Proving Temple's hypothesis for ¹Σg⁺, ³Σu⁺ and ¹Σu⁺ in C₂¹⁰⁺ at R = 0.3 bohr

Two electrons move in the continuum around fixed nuclei: C(1) and C(2) are a distance R apart, where R = 0.3. In atomic units Ĥ = h₁ + h₂ + 1/r₁₂, with h = −∇²/2 − 6/r_C(1) − 6/r_C(2). Energies omit the nuclear repulsion, 36/0.3 = 120. The point group is D∞h, of whose rotations about the z axis only multiples of 45° are used to sort the states. In each of the sectors ¹Σg⁺ (totally symmetric), ³Σu⁺ (transforming like z) and ¹Σu⁺, the levels are E₀ ≤ E₁ ≤ …, with each multiplet counted once. How much repulsion must a bound on E₁ keep for Temple's inequality to bound E₀?

Bounds are rounded outwards (lower ones and ρ down, upper ones up). Gaps and widths come from the printed numbers, and the gaps are rounded up.

For a normalized ψ of K symmetrized correlated Gaussians, λ = ⟨Ĥ⟩ is an upper bound and r = (Ĥ − λ)ψ is the residual. If λ < ρ ≤ E₁, then (Ĥ − E₀)(Ĥ − ρ) ≥ 0, which gives Temple's E₀ ≥ λ − ‖r‖²/(ρ − λ). Even with half its kinetic energy, h is certified to stay above −61. So with T the electrons' kinetic energy and any s > 0, Ĥ + c ≥ (T + s)/2 for c = 122 + s/2. Dividing the product by Ĥ + c discounts the residual's short wavelengths, and gives the weighted bound E₀ ≥ λ − μ(ρ + c)/(ρ − λ) for a certified μ ≥ 2⟨r|(T + s)⁻¹|r⟩. Both norms are rounded up far enough to cover the rounding of λ.

The states of h below −3.6 are counted by the eigenvalues above 1 of its Birman–Schwinger kernel. Expanding that in 1300 Sturmians, with a bound on the rest, shows that eigenvalue number 31 is at most 0.931, so there are only 30: 6×σg + 4×σu + 4×πu + 2×πg + 2×δg + δu + φu. Gaussian orbitals |i⟩ approximate those, and σu + πg + πu + 2×σg more, marked °, allow for correlation. Bounds on their residuals prove h ≥ Σ eᵢ|i⟩⟨i| − 3.6(1 − P), where P projects on all 37. These are the main ones used below, with their radius about the centre of charge and their e:

orbital | √⟨r²⟩ | e
1σg | 0.245 | −41.610
1σu | 0.366 | −23.481
1πu | 0.526 | −15.765
2σg | 0.724 | −13.367
2σu | 0.99 | −9.149
3σg | 0.88 | −8.384
4σg | 1.5 | −6.527
3σu | 1.9 | −4.934
4σu | 1.6 | −4.548
6σg | 2.5 | −3.856
5σu° | 0.78 | −0.297
7σg° | 0.72 | 0.359
8σg° | 0.89 | 1.584

Without repulsion a configuration has its bare energy, the sum of its e. A state with an electron outside P is only known to lie above −41.610 − 3.6 = −45.210, a ceiling on every bound from these orbitals. Bazley's projection restores part of the repulsion: by Cauchy–Schwarz, 1/r₁₂ is at least the operator that is (Q r₁₂ Q)⁻¹ on a set Q of configurations and 0 elsewhere, so that replacement lowers every level. A bound is set either by an eigenvalue of the matrix inside Q or by something left outside. Q starts from the lowest two configurations. Each later step adds the lowest one outside if that holds the bound down, and otherwise the one that gains most at that step. The first few give a certificate: with their bare energies D on a diagonal and a rounded matrix M ≥ Q r₁₂ Q, completing squares in D + M⁻¹ − x leaves as many negative ones as there are eigenvalues below x. That is done with the exact M⁻¹ and shown rounded, without terms under 0.0005, and rounding M and x can leave it a little below the table's row for the same configurations. The conclusions use each table's last row, and not these short certificates. Each table also shows how far below λ the two bounds on E₀ fall with that ρ, rounded up.

¹Σg⁺ has 8·9/2 (σg⊗σg) + 5·6/2 (σu⊗σu) + 5·6/2 (πu⊗πu) + 3·4/2 (πg⊗πg) + 2·3/2 (δg⊗δg) + 1·2/2 (δu⊗δu) + 1·2/2 (φu⊗φu) = 77 configurations. With K = 128 (21 s), λ = −79.1450519, ‖r‖² = 8.92, s = 20, c = 132 and μ = 6.02×10⁻⁶.

added to Q | its bare energy | ρ set by | ρ | ρ − λ | Temple gap | weighted gap
nothing |  | 1σg 2σg | −54.98 | 24.1650519 | 0.370 | 0.0000192
(1σg)² | −41.610 − 41.610 = −83.220 | 1σg 2σg | −54.98 | 24.1650519 | 0.370 | 0.0000192
1σg 2σg | −41.610 − 13.367 = −54.977 | Q's matrix | −53.51 | 25.6350519 | 0.348 | 0.0000185
1σg 4σg | −41.610 − 6.527 = −48.137 | Q's matrix | −53.45 | 25.6950519 | 0.348 | 0.0000185
1σg 8σg° | −41.610 + 1.584 = −40.026 | Q's matrix | −53.38 | 25.7650519 | 0.347 | 0.0000184
1σg 6σg | −41.610 − 3.856 = −45.466 | Q's matrix | −53.32 | 25.8250519 | 0.346 | 0.0000184
(1πu)² | −15.765 − 15.765 = −31.530 | Q's matrix | −53.29 | 25.8550519 | 0.346 | 0.0000184
all 77 |  | Q's matrix | −53.20 | 25.9450519 | 0.344 | 0.0000183

Dropping the repulsion already gives ρ > λ. For the first three, with x = −53.453:

rows of M | rows of M⁻¹, to four decimals | diagonal of D + M⁻¹ − x
0.316  −0.082  −0.034 | 3.2884  0.4199  0.1382 | −26.4786
−0.082  0.706  −0.194 | 0.4199  1.5262  0.2220 | 0.0022
−0.034  −0.194  1.398 | 0.1382  0.2220  0.7495 | 6.0655

The quadratic form is about −26.479(v₁ − 0.016v₂ − 0.005v₃)² + 6.066(v₃ + 0.037v₂)² + 0.0006v₂². Outside Q nothing is below 1σg 3σg at −49.994, so E₁ ≥ −53.453, against the table's −53.45.

³Σu⁺ has 8·5 (σg⊗σu) + 5·3 (πu⊗πg) + 2·1 (δg⊗δu) = 57 configurations. With K = 128 (19 s), λ = −62.6279680, ‖r‖² = 8.62, s = 20, c = 132 and μ = 1.27×10⁻⁵.

added to Q | its bare energy | ρ set by | ρ | ρ − λ | Temple gap | weighted gap
nothing |  | 1σg 2σu | −50.76 | 11.8679680 | 0.727 | 0.0000870
1σg 1σu | −41.610 − 23.481 = −65.091 | 1σg 2σu | −50.76 | 11.8679680 | 0.727 | 0.0000870
1σg 2σu | −41.610 − 9.149 = −50.759 | Q's matrix | −49.69 | 12.9379680 | 0.667 | 0.0000808
1σg 3σu | −41.610 − 4.934 = −46.544 | Q's matrix | −49.65 | 12.9779680 | 0.665 | 0.0000806
1σg 5σu° | −41.610 − 0.297 = −41.907 | Q's matrix | −49.58 | 13.0479680 | 0.661 | 0.0000803
1σu 7σg° | −23.481 + 0.359 = −23.122 | Q's matrix | −49.57 | 13.0579680 | 0.661 | 0.0000802
1σu 2σg | −23.481 − 13.367 = −36.848 | Q's matrix | −49.56 | 13.0679680 | 0.660 | 0.0000802
all 57 |  | Q's matrix | −49.55 | 13.0779680 | 0.660 | 0.0000801

Dropping the repulsion already gives ρ > λ. For the first three, with x = −49.646:

rows of M | rows of M⁻¹, to four decimals | diagonal of D + M⁻¹ − x
0.468  −0.086  −0.035 | 2.1825  0.2181  0.0753 | −13.2625
−0.086  0.951  −0.262 | 0.2181  1.1179  0.1695 | 0.0049
−0.035  −0.262  1.773 | 0.0753  0.1695  0.5906 | 3.6926

The quadratic form is about −13.263(v₁ − 0.016v₂ − 0.006v₃)² + 3.693(v₃ + 0.046v₂)² + 0.0006v₂². Outside Q nothing is below 1σg 4σu at −46.158, so E₁ ≥ −49.646.

¹Σu⁺ has 8·5 (σg⊗σu) + 5·3 (πu⊗πg) + 2·1 (δg⊗δu) = 57 configurations. With K = 256 (63 s), λ = −61.1168316, ‖r‖² = 6.87, s = 20, c = 132 and μ = 5.46×10⁻⁶.

added to Q | its bare energy | ρ set by | ρ | ρ − λ | Temple gap | weighted gap
nothing |  | 1σg 2σu | −50.76 | 10.3568316 | 0.664 | 0.0000429
1σg 1σu | −41.610 − 23.481 = −65.091 | 1σg 2σu | −50.76 | 10.3568316 | 0.664 | 0.0000429
1σg 2σu | −41.610 − 9.149 = −50.759 | Q's matrix | −49.65 | 11.4668316 | 0.600 | 0.0000393
1σg 5σu° | −41.610 − 0.297 = −41.907 | Q's matrix | −49.59 | 11.5268316 | 0.597 | 0.0000391
1σg 3σu | −41.610 − 4.934 = −46.544 | Q's matrix | −49.49 | 11.6268316 | 0.591 | 0.0000388
1σu 2σg | −23.481 − 13.367 = −36.848 | Q's matrix | −49.47 | 11.6468316 | 0.590 | 0.0000387
1σu 7σg° | −23.481 + 0.359 = −23.122 | Q's matrix | −49.46 | 11.6568316 | 0.590 | 0.0000387
all 57 |  | Q's matrix | −49.42 | 11.6968316 | 0.588 | 0.0000386

Dropping the repulsion already gives ρ > λ. For the first three, with x = −49.593:

rows of M | rows of M⁻¹, to four decimals | diagonal of D + M⁻¹ − x
0.335  −0.109  −0.075 | 3.2496  0.4561  0.5186 | −12.2484
−0.109  0.946  −0.149 | 0.4561  1.1641  0.3455 | −0.0019
−0.075  −0.149  0.601 | 0.5186  0.3455  1.8143 | 9.5003

The quadratic form is about −12.248(v₁ − 0.037v₂ − 0.042v₃)² + 9.522(v₃ + 0.038v₂)² + 0.0011v₂². Outside Q nothing is below 1σg 3σu at −46.544, so E₁ ≥ −49.593, against the table's −49.59.

Below, E₀ is enclosed by λ and the smallest gap. Separate Ritz calculations bound E₁ from above. The width of E₀'s enclosure is given relative to the ionization energy (the ion's ground energy, from a separate trial function, less this level's upper bound: −41.609 + 79.145 = 37.536 for ¹Σg⁺, −41.609 + 62.627 = 21.018 for ³Σu⁺, −41.609 + 61.116 = 19.507 for ¹Σu⁺).

sector | leading configurations of E₀ → E₁ (uncertified) | E₀ | width | E₁ | E₁ − E₀
¹Σg⁺ | (1σg)² (over 99%) → 1σg 2σg (99%) | [−79.1450702, −79.1450519] | 0.000049% | [−53.2, −53.090] | [25.945, 26.056]
³Σu⁺ | 1σg 1σu (over 99%) → 1σg 2σu (99%) | [−62.6280481, −62.6279680] | 0.00038% | [−49.55, −49.503] | [13.077, 13.126]
¹Σu⁺ | 1σg 1σu (99%) → 1σg 2σu (98%) | [−61.1168702, −61.1168316] | 0.00020% | [−49.42, −49.313] | [11.696, 11.804]

The second Ritz value of ψ's Gaussians, −52.835 in ¹Σg⁺, −49.313 in ³Σu⁺ and −49.265 in ¹Σu⁺, is above E₁ and would be a false ρ. The lowest triplet is ³Σu⁺, as the same methods give ³Πu ≥ −55.366, ³Σg⁺ ≥ −53.411, ³Πg ≥ −48.495 and at least −48.212 in every other sector.